The anatomy of a DQG certificate for the cyclopropyl radical (C₃H₅) with C2–H2 and C3–H5 at 1.6 Å, (9e, 9o)

The model geometry is Cs, with these bond lengths in Å: C1–C2, C1–C3 1.47; C2–C3 1.53; C1–H1 1.08; C2–H2, C3–H5 1.09; C2–H3, C3–H4 1.09. Angles: H2–C2–C3 117°, H3–C2–C3 119°, H1–C1–C2 132°. Dihedrals: C1–C2–C3–H4 108°, H2–C2–C3–C1 109°, H1–C1–C2–C3 about −123°. From there C2–H2 and C3–H5 are set to 1.6 Å, the pieces moving rigidly. H is the Coulomb Hamiltonian of 9 electrons in the 9 natural orbitals of a ²A′ CASSCF/def2-SVP solution, with 7 inner orbitals (4 a′, 3 a″) kept full. This finite model is defined by its integrals in double precision, and its lower bounds say nothing about the continuum.

Orbitals (Cs labels; main atomic weights):
1 (a′): σ(C1–H1); H1 1s 41%, C1 2p 35%
2 (a′): σ(C2–C3); C2/C3 2p 83%, C2/C3 2s 12%
3 (a′): σ(C2–H2, C3–H5); C2/C3 2p 47%, H2/H5 1s 39%
4 (a″): σ(C2–H2, C3–H5); H2/H5 1s 54%, C2/C3 2p 37%
5 (a′): on C1; C1 2p 77%, H2/H5 1s 10%
6 (a′): σ*(C2–H2, C3–H5); H2/H5 1s 50%, C2/C3 2p 32%
7 (a″): σ*(C2–H2, C3–H5); H2/H5 1s 45%, C2/C3 2p 39%
8 (a″): σ*(C2–C3); C2/C3 2p 78%, C2/C3 2s 14%
9 (a′): σ*(C1–H1); H1 1s 53%, C1 2p 24%

The determinant Φ with occupations |222210000⟩ and unpaired spins up lies at −116.1667 hartree. E is H's lowest doublet eigenvalue, in millihartree (mEh) from there, and −E will be called the correlation energy. Which spin and symmetry blocks of the D, Q and G conditions carry the lower bound, and which squares hold its slack?

Energy bounds are rounded outwards (lower ones down, upper ones up). The gaps and percentages that follow come from the printed numbers, except the channels' shares in Φ and Ψ, which are rounded to add up to 100%.

⟨H⟩ is linear in the one- and two-electron density matrices (the moments), so its minimum under conditions that every state obeys is a lower bound, here certified in interval arithmetic. The minimizing moments are called the optimum. With annihilators a, occupations n = a†a and their total N, ⟨B†B⟩ ≥ 0 for any linear combination B of monomials aa (D), a†a† (Q) or a†a (G). The moments are averaged over the doublet (Φ's and Ψ's below, too), and obey the sum rules ⟨S²⟩ = 3/4 and ⟨X(N − 9)⟩ = 0 for X = 1 or a†a. So the 9 electrons form 12 singlet and 24 triplet pairs, as do the 9 holes. The singlet operators are P(p,q) = (a_p↑a_q↓ + a_q↑a_p↓)/√2, P(p,p) = a_p↑a_p↓ and C(p,q) = (a†_p↑a_q↑ + a†_p↓a_q↓)/√2, and the triplets are represented by R(p,q) = a_p↑a_q↑ and M(p,q) = a†_p↑a_q↓. Each condition thus splits into a singlet and a triplet channel, which are matrices with a row for each operator.

Full CI (4,424 ²A′ functions) gives a state Ψ with the leading weights |222210000⟩ 0.894, |221111100⟩ 0.029, |222012000⟩ 0.010, |222010200⟩ 0.0095, |202210020⟩ 0.0078, |220212000⟩ 0.0069 and occupations 1.983, 1.971, 1.929, 1.912, 1.001, 0.084, 0.076, 0.027, 0.017. Ψ proves E ≤ −111.66 and is numerically exact, so a lower bound's gap to that is its own slack. DQG gives E ≥ −127.64 in 0.8 s, a gap of 15.98 mEh, or 14% of the correlation energy.

The multipliers found write H − L = Σ w B†B, with L the bound and w ≥ 0 in mEh, up to the sum rules and the spin average. So in Φ the squares add up to −L = 127.64 mEh. These are the largest, with the leading terms of each normalized B (all such details are uncertified).
block | terms of B that annihilate Φ | its other terms | w | ⟨B†B⟩ in Φ | product
G singlet A′ | 0.48 C(4,7) + 0.43 C(3,6) − 0.36 C(8,8) + … | −0.33 C(2,2) + 0.22 C(4,4) + 0.17 C(3,3) + 0.12 C(7,4) + 0.10 C(6,3) + … | 799 | 0.028 | 22.4
G singlet A″ | 0.56 C(2,8) + 0.44 C(4,6) + 0.39 C(3,7) + … | 0.10 C(7,3) + 0.10 C(6,4) + 0.10 C(8,2) + 0.04 C(7,2) − 0.03 C(8,3) + … | 667 | 0.032 | 21.3
G triplet A″ | 0.71 M(2,8) + 0.35 M(3,7) + 0.33 M(4,6) + … | −0.10 M(6,4) − 0.10 M(8,2) − 0.08 M(7,3) + 0.04 M(5,4) − 0.03 M(7,2) + … | 407 | 0.029 | 11.8
G triplet A′ | 0.63 M(3,6) + 0.55 M(4,7) + 0.23 M(8,8) + … | −0.12 M(7,4) − 0.11 M(5,5) − 0.10 M(6,3) + 0.06 M(6,5) + 0.02 M(5,3) + … | 350 | 0.032 | 11.2
That is 52% of the sum.

In Ψ they add up to the gap, and the bound would be exact if every B annihilated Ψ. These are the largest there.
block | terms of B that annihilate Φ | its other terms | w | ⟨B†B⟩ in Ψ | product
G singlet A″ | 0.60 C(2,8) − 0.39 C(6,7) − 0.38 C(3,4) + … | 0.07 C(8,2) + 0.04 C(7,3) + 0.03 C(5,4) + 0.03 C(7,2) + 0.03 C(7,5) + … | 1104 | 0.00082 | 0.905
G triplet A′ | 0.63 M(3,6) + 0.55 M(4,7) + 0.23 M(8,8) + … | −0.12 M(7,4) − 0.11 M(5,5) − 0.10 M(6,3) + 0.06 M(6,5) + 0.02 M(5,3) + … | 350 | 0.0025 | 0.875
G singlet A″ | 0.58 C(2,4) − 0.53 C(6,8) + 0.31 C(8,6) + … | 0.02 C(8,5) − 0.01 C(5,4) + 0.01 C(7,5) + … | 79.6 | 0.0095 | 0.756
G singlet A″ | 0.56 C(2,8) + 0.44 C(4,6) + 0.39 C(3,7) + … | 0.10 C(7,3) + 0.10 C(6,4) + 0.10 C(8,2) + 0.04 C(7,2) − 0.03 C(8,3) + … | 667 | 0.0011 | 0.734
That is 20% of the sum.

Each channel's share of those two sums, over all its squares before rounding, and the bound without it:
channel | rows | in Φ | in Ψ | E ≥ without it | factor on the gap
D singlet | 45 | 6% | 9% | −132.3 | ×1.29
D triplet | 36 | < 1% | 5% | −128.87 | ×1.08
Q singlet | 45 | 7% | 10% | −132.9 | ×1.33
Q triplet | 36 | < 1% | 2% | −127.73 | ×1.01
G singlet | 81 | 56% | 46% | −614 | ×31.4
G triplet | 81 | 31% | 28% | −141.2 | ×1.85

Without the G singlet, the optimum violates G, for example on orbitals 3, 4 [σ(C2–H2, C3–H5)] and 6, 7 [σ*(C2–H2, C3–H5)]. Take B₁ = a†₄↑a₃↑, B₂ = a†₇↑a₆↑ and B₃ = a†₇↓a₆↓.
rounded mean of | Ψ | optimum
B₁†B₁ = n₃↑(1−n₄↑) = n₃↑ − n₃↑n₄↑ | 0.042 | 0.173
B₂†B₂ = n₆↑(1−n₇↑) = n₆↑ − n₆↑n₇↑ | 0.040 | 0.113
B₃†B₃ = n₆↓(1−n₇↓) = n₆↓ − n₆↓n₇↓ | 0.040 | 0.113
B₁†B₂ = a†₃↑a₄↑a†₇↑a₆↑ = a†₃↑a†₇↑a₆↑a₄↑ | −0.018 | −0.127
B₁†B₃ = a†₃↑a₄↑a†₇↓a₆↓ = a†₃↑a†₇↓a₆↓a₄↑ | −0.017 | −0.195
B₂†B₃ = a†₆↑a₇↑a†₇↓a₆↓ = −a†₆↑a†₇↓a₇↑a₆↓ | 0.016 | −0.149
For B = B₁ + B₂ + B₃, the last column gives ⟨B†B⟩ = 0.173 + 0.113 + 0.113 − 2×0.127 − 2×0.195 − 2×0.149 = −0.543, against 0.084 in Ψ.

Without the G triplet, the optimum violates G, for example on orbitals 6, 7 [σ*(C2–H2, C3–H5)]. Take B₁ = a†₇↑a₆↓ and B₂ = a†₆↑a₇↓.
rounded mean of | Ψ | optimum
B₁†B₁ = n₆↓(1−n₇↑) = n₆↓ − n₆↓n₇↑ | 0.024 | 0.013
B₂†B₂ = (1−n₆↑)n₇↓ = n₇↓ − n₆↑n₇↓ | 0.020 | 0.007
B₁†B₂ = a†₆↓a₇↑a†₆↑a₇↓ = −a†₆↑a†₆↓a₇↓a₇↑ | −0.016 | −0.018
In the last column the cross term's size exceeds the Cauchy–Schwarz limit √(0.013×0.007) = 0.010. For B = B₁ + B₂, ⟨B†B⟩ = 0.013 + 0.007 − 2×0.018 = −0.016, against 0.012 in Ψ.

Without the Q singlet, the optimum violates Q, for example on orbitals 3 [σ(C2–H2, C3–H5)] and 5 [on C1]. Take B₁ = a†₃↑a†₃↓ and B₂ = a†₅↑a†₅↓.
rounded mean of | Ψ | optimum
B₁†B₁ = (1−n₃↑)(1−n₃↓) = 1 − n₃↑ − n₃↓ + n₃↑n₃↓ | 0.014 | 0.022
B₂†B₂ = (1−n₅↑)(1−n₅↓) = 1 − n₅↑ − n₅↓ + n₅↑n₅↓ | 0.005 | −0.004
B₁†B₂ = a₃↓a₃↑a†₅↑a†₅↓ = a†₅↑a†₅↓a₃↓a₃↑ | 0.000 | −0.044
The last column's −0.004 for B₂ is already impossible, and the cross term makes it worse. For B = B₁ + B₂, ⟨B†B⟩ = 0.022 − 0.004 − 2×0.044 = −0.070, against 0.019 in Ψ.

Without the D singlet, the optimum violates D, for example on orbitals 5 [on C1] and 9 [σ*(C1–H1)]. Take B₁ = a₉↓a₉↑ and B₂ = a₅↓a₅↑.
rounded mean of | Ψ | optimum
B₁†B₁ = n₉↑n₉↓ | 0.008 | 0.010
B₂†B₂ = n₅↑n₅↓ | 0.005 | 0.009
B₁†B₂ = a†₉↑a†₉↓a₅↓a₅↑ | 0.000 | −0.033
In the last column the cross term's size exceeds the Cauchy–Schwarz limit √(0.010×0.009) = 0.009. For B = B₁ + B₂, ⟨B†B⟩ = 0.010 + 0.009 − 2×0.033 = −0.047, against 0.013 in Ψ.

Without the D triplet, the optimum violates D, for example on orbitals 2 [σ(C2–C3)] and 8 [σ*(C2–C3)]. For B = a₈↑a₂↑, B†B = n₂↑n₈↑ has the mean 0.0015 in Ψ, but −0.0013 in that optimum.

Dropping a single symmetry block of G gives these lower bounds, and factors on the gap.
symmetry | rows | singlet | triplet
A′ | 45 | −352 (×15.0) | −135.6 (×1.50)
A″ | 36 | −370 (×16.2) | −135.5 (×1.49)